Temple and Schur bounds for Fe₄ as a sulfide-bridged cubane

Sites 1, 2, 3 are Fe²⁺ (s = 2); site 4 is Fe³⁺ (s = 5/2). H = Σ J Sᵢ·Sⱼ over 6 bonds (model values, cm⁻¹):
J = 280 on 3–4
J = 250 on 1–4, 2–4
J = 100 on 1–2, 1–3, 2–3
Bound E(S), the lowest energy of total spin S, and find the ground state's spin.

Bounds are rounded outwards (lower ones down, upper ones up), and the squared elements w and the terms of Schur's sum are rounded up. Errors and differences come from the printed numbers.

With S(…) summing spins, H is H₀ = 100 S₁·S₃ + 100 S(1,3)·S₂ + 250 S(1,2,3)·S₄ plus V = 30 S₃·S₄. If S(1,3) and S(1,2,3) have spins a and b, H₀ has Kambe's levels ε = −75 b(b+1) + 125 S(S+1) − 1993.75. Also 30 S₃·S₄ ≥ −30×2×(5/2 + 1) = −210.

By Weyl, a sector's nth level is at least its nth ε − 210; ρ is this bound for n = 2. Its first Kambe state has ⟨H⟩ = η ≥ E, where each bond of V adds J × projection factors × the dot product of the groups it joins. V's squared elements w to other states follow from 6j symbols, and only nonzero ones are listed. Temple gives E ≥ η − Σw/(ρ − η) if η < ρ. The Schur complement gives E ≥ L if L < ρ and Σ w/(ε − 210 − L) ≤ η − L.

S = 7/2, 18 multiplets: (a, b) = (4, 6) at ε = −3175, (3, 5) at −2275, (4, 5) at −2275, (2, 4) at −1525, …
  η = −3175 + 30×(1/3)×(−35/2) = −3350, and ρ = −2485.
  To (3, 5) at −2275: w = 30²×455/264 < 1552
  To (4, 5) at −2275: w = 30²×455/792 < 517.1
  Temple: E ≥ −3350 − 2069.1/865 ≥ −3352.40.
  Schur: L = −3352.39 works, as 1552/867.39 + 517.1/867.39 ≤ 1.79 + 0.597 = 2.387 ≤ 2.39.

S = 5/2, 18 multiplets: (a, b) = (3, 5) at ε = −3150, (4, 5) at −3150, (2, 4) at −2400, (3, 4) at −2400, …
  η = −3150 + 30×(3/10)×(−15) = −3285. The lowest ε is degenerate, so Weyl's E ≥ −3360 stands.

Diagonalization certifies −3352.10732 ≤ E(7/2) ≤ −3352.10731. Errors from that upper end, relative to η − E ≈ −3350 + 3352.10731 = 2.10731, with Schur and Ritz keeping the lowest Kambe states exactly:
  Weyl: ≥ −3385 (1561%)
  Temple: ≥ −3352.40 (14%)
  1 state: ≥ −3352.39 (13%), ≤ −3350 (100%)
  3 states: ≥ −3352.10818 (0.041%), ≤ −3352.0994 (0.38%)
  6 states: ≥ −3352.10733 (<0.01%), ≤ −3352.10729 (<0.01%)
Second-order perturbation theory, −3350 − 1552/900 − 517.1/900 ≈ −3352.30, is too low by 9.1% of η − E.

For other spins Weyl gives E(3/2) ≥ −3235 from (2, 4), E(1/2) ≥ −3010 from (1, 3), E(9/2) ≥ −2260 from (4, 6), and no less for the rest. That leaves S = 5/2 and 7/2 open. With every sector diagonalized, E(7/2) ≤ −3352.10731 and any other spin has E ≥ −3332.004, so 7/2 is lowest, by at least 20.10331 cm⁻¹.